Quantum bond vibrations in a C₂₀H₁₄ skeleton with one five-membered ring, one six-membered ring, one seven-membered ring and one eight-membered ring

In a Su–Schrieffer–Heeger model without Coulomb terms, 20 π electrons in all, each of spin ½, move on 20 carbon atoms, bonded along 1–2–3–4–5–1, 3–9–8–7–6–4, 7–15–14–13–12–11–10–8, 12–20–19–18–17–16–13. The one-electron matrix h has −t on each of the 23 bonds, and each t is the coordinate of its own untruncated oscillator, with the potential (t − 1)²/κ and the quantum ω. In units of an unstrained bond's hopping, κ = 0.6 and ω = 0.1. Enclose the ground energy E, counted from the free oscillators' zero-point energy.

Bounds are rounded outwards (lower ones down, upper ones up), and both terms of a bond's energy are rounded so as to lower it. The tables' gaps come from the printed numbers.

At t = 1, det(x + h) = (x − 1)(x⁸ + 4x⁷ − x⁶ − 18x⁵ − 9x⁴ + 21x³ + 13x² − 3x − 1)(x¹¹ − 3x¹⁰ − 9x⁹ + 29x⁸ + 29x⁷ − 100x⁶ − 40x⁵ + 144x⁴ + 22x³ − 75x² − 4x + 8). The occupied Hückel levels are −2.433, −2.229, −1.868, −1.608, −1.497, −1.275, −1.000, −0.918, −0.355, −0.330, which give −27.026. A Lewis structure that doubles 1–5, 2–3, 4–6, 7–15, 8–9, 10–11, 12–20, 13–14, 16–17, 18–19, at t = 1.6, gives E ≤ −10·2.6 = −26.

At any geometry the electrons' energy is at least −tr|X|, with X = h − μ, and tr|X| ≤ tr(A + XA⁻¹X)/2 for every matrix A > 0. That is quadratic in the t's, so H lies above a set of softened harmonic oscillators. For μ = 0 and a diagonal A, each atom adds −A/2. A bond gains −ct², with c the mean of 1/A on its two atoms, and its ground energy is −c/(1 − κc) + (ω/2)(√(1 − κc) − 1).
A = 2.1, as in McClelland's bound, gives E ≥ −20·1.05 − 23(0.6667 + 0.0078) = −36.5135. Better, take A = 2 on the 14 atoms with two bonds and 2.4 on the six atoms with three bonds:
eight bonds of type 2–2: c = 1/2, 1 − κc = 7/10, energy −0.7143 − 0.0082
twelve bonds of type 2–3: c = 11/24, 1 − κc = 29/40, energy −0.6322 − 0.0075
three bonds of type 3–3: c = 5/12, 1 − κc = 3/4, energy −0.5556 − 0.0067
So E ≥ −(14·2 + 6·2.4)/2 − 8·0.7225 − 12·0.6397 − 3·0.5623 = −36.3433.

From above, relaxing the bonds to t = 1 + κp, with p the bond order, moves the levels to −3.25, −2.99, −2.51, −2.22, −2.03, −1.75, −1.41, −1.24, −0.58, −0.46, at an elastic cost of 4.943. From the unrounded levels, that determinant gives E ≤ −31.937, and mixing in states with one phonon and one electron–hole pair gives E ≤ −32.008 (40 ms). The unrounded levels' HOMO–LUMO gap goes from 0.540 to 0.816. The tables give upper minus lower bound relative to the upper bound's gain over Hückel, here 4.982. The choice A = |X|, with μ at the Fermi level, makes the inequality exact at one geometry. At the relaxed one its diagonal is 1.83, 1.68, 2.10, 2.10, 1.68, 1.72, 2.08, 2.08, 1.72, 1.74, 1.76, 2.04, 2.04, 1.76, 1.74, 1.74, 1.79, 1.77, 1.79, 1.74. The first two rows are worked above, and each later bound is a separate certificate with a full matrix A.
A | E ≥ | gap
a number | −36.5135 | 90%
by number of bonds | −36.3433 | 87%
|X| with every t ≈ 1.35 | −32.549 | 11%
|X| at the relaxed geometry | −32.278 | 5.4%
optimized (40 ms) | −32.266 | 5.2%

At the relaxed geometry the comparison potential touches the true one and is convex, so for classical nuclei that geometry is the global minimum (to 10⁻⁶ in energy). The optimized A leaves frequencies of 0.57 to 0.86 times ω. Against the determinant it loses 0.329, 3.2% of that in the potential's minimum and 96.8% in zero-point energy, while the phonon admixture gains 0.071. Uncertified:
bonds | Hückel p | relaxed t | mean t in the lower bound
1–2, 1–5 | 0.66 | 1.39 | 1.39
2–3, 4–5 | 0.57 | 1.35 | 1.34
3–4 | 0.47 | 1.28 | 1.28
3–9, 4–6 | 0.56 | 1.33 | 1.33
6–7, 8–9 | 0.66 | 1.42 | 1.41
7–8 | 0.46 | 1.27 | 1.27
7–15, 8–10 | 0.46 | 1.24 | 1.25
10–11, 14–15 | 0.77 | 1.49 | 1.48
11–12, 13–14 | 0.48 | 1.26 | 1.26
12–13 | 0.48 | 1.30 | 1.29
12–20, 13–16 | 0.60 | 1.37 | 1.36
16–17, 19–20 | 0.65 | 1.39 | 1.39
17–18, 18–19 | 0.64 | 1.38 | 1.38

one change | range of relaxed t | E ≥, relaxed A | E ≥, optimized A | E ≤ | gap
ω = 0.03 | as above | −32.040 | −32.039 | −31.959 | 1.6%
ω = 0.3 | as above | −32.958 | −32.870 | −32.126 | 15%
ω = 0.5 | as above | −33.638 | −33.430 | −32.225 | 23%
ω = 1 | as above | −35.338 | −34.708 | −32.417 | 42%
κ = 0.1 | 1.05 to 1.08 | −27.906 | −27.905 | −27.855 | 6.0%
κ = 0.2 | 1.09 to 1.16 | −28.783 | −28.781 | −28.685 | 5.8%
κ = 0.3 | 1.13 to 1.24 | −29.659 | −29.655 | −29.515 | 5.6%
κ = 1.2 | 1.42 to 2.04 | unstable | −37.491 | −37.020 | 4.7%
κ = 1.5 | 1.48 to 2.33 | unstable | −40.136 | −39.543 | 4.7%